Density-matrix bounds for H₃PNH⁺ as the P–N bond stretches, (5e, 5o)

The model geometry is Cs, with these bond lengths in Å: P–N 1.67; N–H1 1.03; P–H2, P–H4 1.40; P–H3 1.41. Angles: H3–P–N 121°, H2–P–N 106°, H1–N–P 120°. Dihedrals: H2–P–N–H1 123°, H3–P–N–H1 0°. From there P–N is set to r = 1.4, 1.67, 2, 2.4, 2.8, 3.3 and 4.2 Å, the pieces moving rigidly. At each point H is the Coulomb Hamiltonian of 5 electrons in the 5 natural orbitals of a ²A″ CASSCF/cc-pVDZ solution, with 10 inner orbitals (8 a′, 2 a″) kept full. This finite model is defined by its integrals in double precision, and its lower bounds say nothing about the continuum.

Orbitals at 1.67 Å (Cs labels; main atomic weights):
1 (a′): σ(N–H1); N 2p 56%, H1 1s 31%
2 (a′): σ(P–N); N 2p 60%, P 3p 23%
3 (a″): N 2p
4 (a′): σ*(P–N); P 3p 28%, N 2p 21%, N 2s 14%, non-valence 14%
5 (a′): σ*(N–H1); H1 1s 49%, N 2p 33%

E(r) is H's lowest doublet eigenvalue, in millihartree (mEh) from −397.193 hartree. The correlation energy will mean its depth below Φ, the high-spin determinant of these orbitals with most weight in that state. How do the lower bounds hold up along this path, and what do they prove about its shape?

Energy bounds are rounded outwards (lower ones down, upper ones up). The gaps and percentages that follow come from the printed numbers, and are rounded up where marked ≤.

⟨H⟩ is linear in the one- and two-electron density matrices (the moments), so its minimum under conditions that every state obeys is a lower bound, here certified in interval arithmetic. The minimizing moments are called the optimum. With annihilators a, occupations n = a†a and their total N, ⟨B†B⟩ ≥ 0 for any linear combination B of monomials aa (D), a†a† (Q) or a†a (G). For aaa (T1) or a†aa (T2), the three-electron terms cancel in ⟨B†B + BB†⟩ ≥ 0. With S_z = S = 1/2, the sum rules are ⟨X(N↑ − 3)⟩ = ⟨X(N↓ − 2)⟩ = ⟨XS₊⟩ = 0 for X = 1 or a†a.

Full CI gives the trial state Ψ (²A″), which is numerically exact, so the gaps below are the lower bounds' own slack.
r | natural occupations | weight of Φ | correlation energy | E ≤
1.4 Å | 1.98 1.98 1.00 0.02 0.01 | 0.98 | 39.1 | 38.438
1.67 Å | 1.98 1.98 1.00 0.03 0.02 | 0.98 | 44.1 | −43.956
2 Å | 1.98 1.93 1.00 0.07 0.02 | 0.95 | 57.4 | −23.497
2.4 Å | 1.97 1.77 1.00 0.23 0.02 | 0.86 | 84.6 | 15.063
2.8 Å | 1.97 1.51 1.00 0.49 0.03 | 0.69 | 126 | 36.377
3.3 Å | 1.97 1.25 1.00 0.75 0.03 | 0.51 | 182 | 47.524
4.2 Å | 1.97 1.06 1.00 0.94 0.03 | 0.40 | 246 | 54.347
At 3.3 Å and 4.2 Å, Φ is a poor reference. It may lie well above the Hartree–Fock determinant, which would make the relative gaps there look smaller.

Lower bounds, with each gap as a share of the correlation energy:
r | DQ | DQG | DQG+T1 | DQG+T1+T2
1.4 Å | −37.2 (193%) | 37.386 (2.7%) | 38.246 (0.49%) | 38.412 (0.066%)
1.67 Å | −119.1 (170%) | −45.234 (2.9%) | −44.154 (0.45%) | −43.994 (0.086%)
2 Å | −99.5 (132%) | −25.65 (3.8%) | −23.737 (0.42%) | −23.526 (0.051%)
2.4 Å | −51.8 (79%) | 11.95 (3.7%) | 14.826 (0.28%) | 15.039 (0.028%)
2.8 Å | −31.2 (54%) | 33.12 (2.6%) | 36.192 (0.15%) | 36.365 (0.0095%)
3.3 Å | −23.9 (39%) | 44.84 (1.5%) | 47.401 (0.068%) | 47.521 (0.0016%)
4.2 Å | −22.3 (31%) | 52.655 (0.69%) | 54.263 (0.034%) | 54.346 (≤ 0.00041%)
mean seconds | 0.04 | 0.07 | 0.1 | 0.5

Next is the DQG optimum, uncertified. An eigenvalue is the least value of a condition's mean square over B with coefficients of norm 1 (– if above −10⁻⁵).
r | DQG gap | largest difference from Ψ's occupations | T1 eigenvalue | T2 eigenvalue | gap closed by T1
1.4 Å | 1.052 | 0.0013 | −0.0021 | −0.0035 | 82%
1.67 Å | 1.278 | 0.0015 | −0.0021 | −0.0035 | 85%
2 Å | 2.153 | 0.0039 | −0.0032 | −0.0053 | 89%
2.4 Å | 3.113 | 0.0037 | −0.0044 | −0.0071 | 92%
2.8 Å | 3.257 | 0.0036 | −0.0055 | −0.0090 | 94%
3.3 Å | 2.684 | 0.016 | −0.0060 | −0.0089 | 95%
4.2 Å | 1.692 | 0.023 | −0.0067 | −0.0094 | 95%

At 1.67 Å, Ψ has the leading weights |22100⟩ 0.976, |20120⟩ 0.0076, |02102⟩ 0.0058 (digits are occupations of that point's natural orbitals, in order). The DQG optimum violates T1, for example on orbitals 1 [σ(N–H1)], 2 [σ(P–N)], 4 [σ*(P–N)] and 5 [σ*(N–H1)]. Take B₁ = a₅↓a₄↓a₂↑ and B₂ = a₅↓a₅↑a₁↓ (braces are anticommutators).
rounded mean of | Ψ | DQG
{B₁†, B₁} = n₂↑n₄↓n₅↓ + (1−n₂↑)(1−n₄↓)(1−n₅↓) = 1 − n₂↑ − n₄↓ − n₅↓ + n₂↑n₄↓ + n₂↑n₅↓ + n₄↓n₅↓ | 0.0014 | 0.0015
{B₂†, B₂} = n₁↓n₅↑n₅↓ + (1−n₁↓)(1−n₅↑)(1−n₅↓) | 0.0007 | −0.0004
{B₁†, B₂} = [n₅↓ + (1−n₅↓)]a†₂↑a†₄↓a₅↑a₁↓ = a†₂↑a†₄↓a₅↑a₁↓ | −0.0008 | −0.0017
The last column's −0.0004 for B₂ is already impossible, and the cross term makes it worse. For B = B₁ + B₂, ⟨B†B + BB†⟩ = 0.0015 − 0.0004 − 2×0.0017 = −0.0023, against 0.0005 in Ψ. Alone, this 2×2 block gives E ≥ −45.148, closing 6.7% of the gap.

That optimum also violates T2, for example on orbitals 1 [σ(N–H1)], 2 [σ(P–N)], 4 [σ*(P–N)] and 5 [σ*(N–H1)]. Take B₁ = a†₂↑a₂↓a₁↓ and B₂ = a†₅↑a₄↓a₂↓.
rounded mean of | Ψ | DQG
{B₁†, B₁} = n₁↓(1−n₂↑)n₂↓ + (1−n₁↓)n₂↑(1−n₂↓) = n₂↑ − n₁↓n₂↑ + n₁↓n₂↓ − n₂↑n₂↓ | 0.0014 | 0.0014
{B₂†, B₂} = n₂↓n₄↓(1−n₅↑) + (1−n₂↓)(1−n₄↓)n₅↑ | 0.0006 | 0.0001
{B₁†, B₂} = −[n₂↓ + (1−n₂↓)]a†₁↓a†₅↑a₄↓a₂↑ = −a†₁↓a†₅↑a₄↓a₂↑ | 0.0008 | 0.0017
In the last column the cross term's size exceeds the Cauchy–Schwarz limit √(0.0014×0.0001) = 0.0004. For B = B₁ − B₂, ⟨B†B + BB†⟩ = 0.0014 + 0.0001 − 2×0.0017 = −0.0019, against 0.0004 in Ψ. Alone, this 2×2 block gives E ≥ −45.200, closing 2.7% of the gap.

At 2.8 Å, where the DQG gap is largest in mEh, Ψ has the leading weights |22100⟩ 0.689, |20120⟩ 0.184, |21110⟩ 0.111. The DQG optimum violates T2, for example on orbitals 1 [σ(N–H1)], 3 [N 2p] and 5 [σ*(N–H1)]. Take B₁ = a†₃↓a₅↓a₅↑ and B₂ = a†₃↑a₅↑a₁↑.
rounded mean of | Ψ | DQG
{B₁†, B₁} = (1−n₃↓)n₅↑n₅↓ + n₃↓(1−n₅↑)(1−n₅↓) = n₃↓ − n₃↓n₅↑ − n₃↓n₅↓ + n₅↑n₅↓ | 0.0834 | 0.0852
{B₂†, B₂} = n₁↑(1−n₃↑)n₅↑ + (1−n₁↑)n₃↑(1−n₅↑) | 0.0023 | 0.0004
{B₁†, B₂} = −[n₅↑ + (1−n₅↑)]a†₃↑a†₅↓a₃↓a₁↑ = −a†₃↑a†₅↓a₃↓a₁↑ | −0.0105 | −0.0155
In the last column the cross term's size exceeds the Cauchy–Schwarz limit √(0.0852×0.0004) = 0.0058. For B = B₁ + 4B₂, ⟨B†B + BB†⟩ = 0.0852 + 16×0.0004 − 8×0.0155 = −0.0324, against 0.0362 in Ψ. Alone, this 2×2 block gives E ≥ 33.43, closing 9.5% of the gap.

That optimum also violates T1, for example on orbitals 1 [σ(N–H1)], 3 [N 2p] and 5 [σ*(N–H1)]. Take B₁ = a₅↓a₅↑a₃↑ and B₂ = a₅↑a₃↓a₁↑.
rounded mean of | Ψ | DQG
{B₁†, B₁} = n₃↑n₅↑n₅↓ + (1−n₃↑)(1−n₅↑)(1−n₅↓) = 1 − n₃↑ − n₅↑ − n₅↓ + n₃↑n₅↑ + n₃↑n₅↓ + n₅↑n₅↓ | 0.0834 | 0.0855
{B₂†, B₂} = n₁↑n₃↓n₅↑ + (1−n₁↑)(1−n₃↓)(1−n₅↑) | 0.0023 | 0.0003
{B₁†, B₂} = −[n₅↑ + (1−n₅↑)]a†₃↑a†₅↓a₃↓a₁↑ = −a†₃↑a†₅↓a₃↓a₁↑ | −0.0105 | −0.0155
In the last column the cross term's size exceeds the Cauchy–Schwarz limit √(0.0855×0.0003) = 0.0051. For B = B₁ + 4B₂, ⟨B†B + BB†⟩ = 0.0855 + 16×0.0003 − 8×0.0155 = −0.0337, against 0.0362 in Ψ. Alone, this 2×2 block gives E ≥ 33.29, closing 5.2% of the gap.

At 4.2 Å, Ψ has the leading weights |22100⟩ 0.400, |20120⟩ 0.341, |21110⟩ 0.243. The DQG optimum violates T1, for example on orbitals 1 [σ(N–H1)], 2 [σ(P–N)], 4 [σ*(P–N)] and 5 [σ*(N–H1)]. Take B₁ = a₅↑a₂↓a₁↑ and B₂ = a₅↑a₄↑a₁↓.
rounded mean of | Ψ | DQG
{B₁†, B₁} = n₁↑n₂↓n₅↑ + (1−n₁↑)(1−n₂↓)(1−n₅↑) = 1 − n₁↑ − n₂↓ − n₅↑ + n₁↑n₂↓ + n₁↑n₅↑ + n₂↓n₅↑ | 0.0024 | 0.0012
{B₂†, B₂} = n₁↓n₄↑n₅↑ + (1−n₁↓)(1−n₄↑)(1−n₅↑) | 0.0006 | −0.0001
{B₁†, B₂} = [n₅↑ + (1−n₅↑)]a†₁↑a†₂↓a₄↑a₁↓ = a†₁↑a†₂↓a₄↑a₁↓ | 0.0000 | 0.0040
The last column's −0.0001 for B₂ is already impossible, and the cross term makes it worse. For B = B₁ − B₂, ⟨B†B + BB†⟩ = 0.0012 − 0.0001 − 2×0.0040 = −0.0069, against 0.0030 in Ψ. Alone, this 2×2 block gives E ≥ 52.806, closing 8.9% of the gap.

One point's lower bound and another's upper bound enclose E(4.2 Å) − E(1.67 Å), which the trial energies put at 98.303.
conditions | at least | at most | width over that
DQG | 52.655 − (−43.956) = 96.611 | 54.347 − (−45.234) = 99.581 | 3.0%
DQG+T1 | 54.263 − (−43.956) = 98.219 | 54.347 − (−44.154) = 98.501 | 0.29%
DQG+T1+T2 | 54.346 − (−43.956) = 98.302 | 54.347 − (−43.994) = 98.341 | 0.040%
DQG proves that 1.67 Å is the lowest of these points in this orbital space, whereas DQ cannot rule out 2 Å or 2.4 Å.